Bounds on the spin states of a dimer of σ-, π- and δ-bonded ions with nine electrons

The cluster has eight orbitals and nine electrons, with model parameters in eV:
- ions A and B: orbitals σ, π, π′ and δ at ε = 0, with σ raised by 0.3; U = 3, J = 0.7
Each atom has Σ εᵢnᵢ + U Σ nᵢ↑nᵢ↓, plus Kanamori's (U − 5J/2)nᵢnⱼ − 2J Sᵢ·Sⱼ + J(c†ᵢ↑c†ᵢ↓cⱼ↓cⱼ↑ + h.c.) for each pair of its orbitals. The hopping −t Σσ (c†ᵢσ cⱼσ + h.c.) has t = 1.2 for A(σ)–B(σ); t = 0.6 for A(π)–B(π) and A(π′)–B(π′); t = 0.15 for A(δ)–B(δ).

E(S) is this finite model's lowest energy with total spin S, measured from 19.2 eV, the rounded minimum without hopping. Which spin is lowest, and how much of the Hilbert space does a proof need?

Bounds are rounded outwards (lower ones down, upper ones up, after a tiny safety margin that can shift even round values). Unless stated otherwise, differences and percentages come from the printed numbers.

Write n(s) for an atom with n electrons and spin s. The atomic multiplets used below are
- A and B: 3(3/2) at 2.7 and 3; 3(1/2) at 4.8; 4(2) at 5.7; 4(1) at 8.438, 8.5, 9.9 and 9.962; 4(0) at 9.9; 5(3/2) at 13.5 and 13.8; 5(1/2) at 15.6 and 15.9; 6(1) at 22.2 and 22.5

Sort the states of spin S into classes by the multiplet on each atom, merging classes that differ by a symmetry of the bond pattern. If a state's parts have lengths xₖ, then ⟨H⟩ ≥ Σ fₖxₖ² − 2Σ τₖₗxₖxₗ, where fₖ is class k's atomic energy and τₖₗ, for l < k, is the norm of the hopping between two classes. So this comparison matrix's lowest eigenvalue bounds E(S) from below. H also conserves the parity of the electron count in each of {A(σ), B(σ)}, {A(π), B(π)}, {A(π′), B(π′)} and {A(δ), B(δ)}, so each parity sector can have its own matrix, and E(S) is at least the least of their bounds. Numerically a lowest state lies in (even, even, odd, even) for S = 1/2 and (odd, even, even, even) for S = 7/2. There the matrix has 56 classes for S = 1/2 and one class for S = 7/2, of which the table lists the main ones. Hopping within a class lowers f by the amount shown.

class | A B | f | τ to earlier rows, S = 1/2 | τ to earlier rows, S = 7/2 | x² at the bound, S = 1/2 | true weight
1 | 5(3/2) 4(2) | 0 | 0.150 within | no such state | 0.459 | 0.757
2 | 5(3/2) 4(2) | 0.3 | no such state | 1.20 within | – | –
3 | 5(3/2) 4(1) | 2.8 | 0.759 to 1, 0.200 within | no such state | 0.119 | 0.055
4 | 5(3/2) 4(1) | 3.038 | 1.12 to 1, 0.289 to 3, 0.0606 within | no such state | 0.083 | 0.077
5 | 5(3/2) 4(1) | 4.2 | 0.489 to 1, 0.158 to 3, 0.100 within | no such state | 0.026 | 0.011
6 | 5(3/2) 4(1) | 4.562 | 0.739 to 1, 0.191 to 3, 0.0919 to 4, 0.139 within | no such state | 0.027 | 0.018
7 | 5(1/2) 4(1) | 4.9 | 0.778 to 3, 0.818 to 4, 0.459 to 5, 0.539 to 6, 0.352 within | no such state | 0.063 | 0.011
8 | 5(1/2) 4(1) | 5.138 | 1.16 to 3, 0.230 to 4, 0.348 to 6, 0.409 to 7, 0.0909 within | no such state | 0.026 | 0.004
9 | 6(1) 3(3/2) | 22.2 + 3 − 19.2 = 6 | 0.691 to 1, 0.224 to 3, 0.141 to 5, 0.648 to 7 | no such state | 0.019 | 0.012
10 | 6(1) 3(3/2) | 22.5 + 2.7 − 19.2 = 6 | 1.34 to 1, 0.346 to 3, 0.167 to 4, 0.110 to 6, 0.980 to 7, 0.633 to 8 | no such state | 0.041 | 0.039
11 | 5(1/2) 4(0) | 6.3 | 0.741 to 7, 0.708 to 8, 0.603 within | no such state | 0.011 | 0.0007
12 | 5(1/2) 4(1) | 6.3 | 0.607 to 3, 0.402 to 5, 0.216 to 7, 0.568 to 9, 0.454 to 11, 0.150 within | no such state | 0.012 | 0.0006
13 | 5(1/2) 4(1) | 6.662 | 0.763 to 3, 0.348 to 4, 0.528 to 6, 0.270 to 7, 0.138 to 8, 0.417 to 10, 0.467 to 11, 0.209 within | no such state | 0.012 | 0.002
14 | 6(1) 3(1/2) | 8.1 | 1.39 to 3, 0.633 to 4, 0.417 to 6, 0.490 to 7, 0.250 to 8, 0.849 to 11, 0.165 to 13 | no such state | 0.014 | 0.004
the rest | … | … | … | … | 0.088 | 0.009

With their entries unrounded, the whole matrices' lowest eigenvalues are at least −1.848 and −0.901. Next, keep all states below a cut in f. Alone they give an upper bound. Keeping their coupling to the rest, whose own block is replaced by floors from its comparison matrix, gives a lower bound. For S = 1/2 the cuts keep 8, 62, 422, 2016 and 2336 of 2352 states. The last row is a verified diagonalization, and the others took 66 s in all.

method | E(1/2) | E(3/2) | E(5/2) | E(7/2)
classes by charge alone | ≥ −1.957 | ≥ −1.697 | ≥ −1.303 | ≥ −0.901
classes by multiplet | ≥ −2.108 | ≥ −2.199 | ≥ −1.500 | ≥ −0.901
classes by multiplet and parity | ≥ −1.855 | ≥ −1.959 | ≥ −1.411 | ≥ −0.901
cut at 1 eV | [−1.855, −0.149] | [−1.959, −0.299] | [−1.411, −0.599] | [−0.901, −0.899]
cut at 3 eV | [−1.855, −0.329] | [−1.959, −0.435] | [−1.112, −0.631] | [−0.901, −0.899]
cut at 6 eV | [−1.756, −0.832] | [−1.430, −0.860] | [−1.068, −0.840] | [−0.901, −0.899]
cut at 10 eV | [−1.283, −1.264] | [−1.258, −1.248] | [−1.068, −1.067] | [−0.901, −0.899]
cut at 16 eV | [−1.278, −1.277] | [−1.258, −1.257] | [−1.068, −1.067] | [−0.901, −0.899]
all states | [−1.2778, −1.2777] | [−1.2574, −1.2573] | [−1.0680, −1.0679] | [−0.9001, −0.8999]

For S = 1/2 the multiplet bound in the sector shown misses the last row's upper end by 0.5703 eV, or 45% of |E(1/2)|, which measures the gain from hopping. Making the true state's couplings between classes all negative accounts for 15% of the unrounded slack; that part is interference around loops of classes. Finer classes needn't help: for S = 1/2, 3/2 and 5/2, splitting the charge classes by multiplet lowers the bound. The ground state is a doublet, and the quartet is 20.3 to 20.5 meV higher. Given its upper bound, the rows down to the cut at 10 eV already exclude the other spins shown. Comparing the bounds by multiplet and parity with each other would wrongly favour S = 3/2. Successive intervals from S = 1/2 are in the ratio 1 : 9.28 : 8.24, where a Heisenberg coupling gives 1 : 5/3 : 7/3 and pure double exchange gives equal ones.

With every hopping scaled, the bound by multiplet and parity and a numerical eigenvector give these brackets.

factor | E(1/2) | E(3/2) | E(5/2) | E(7/2) | width/|E(1/2)|
0.25 | [−0.1144, −0.1110] | [−0.1392, −0.1343] | [−0.1516, −0.1475] | [−0.15001, −0.14999] | 3.1%
0.5 | [−0.405, −0.367] | [−0.443, −0.389] | [−0.410, −0.369] | [−0.30001, −0.29999] | 10%
1.5 | [−4.746, −2.707] | [−4.561, −2.543] | [−2.917, −2.101] | [−1.50001, −1.49999] | 75%
2 | [−8.138, −4.529] | [−7.475, −4.131] | [−4.613, −3.353] | [−2.10001, −2.09999] | 80%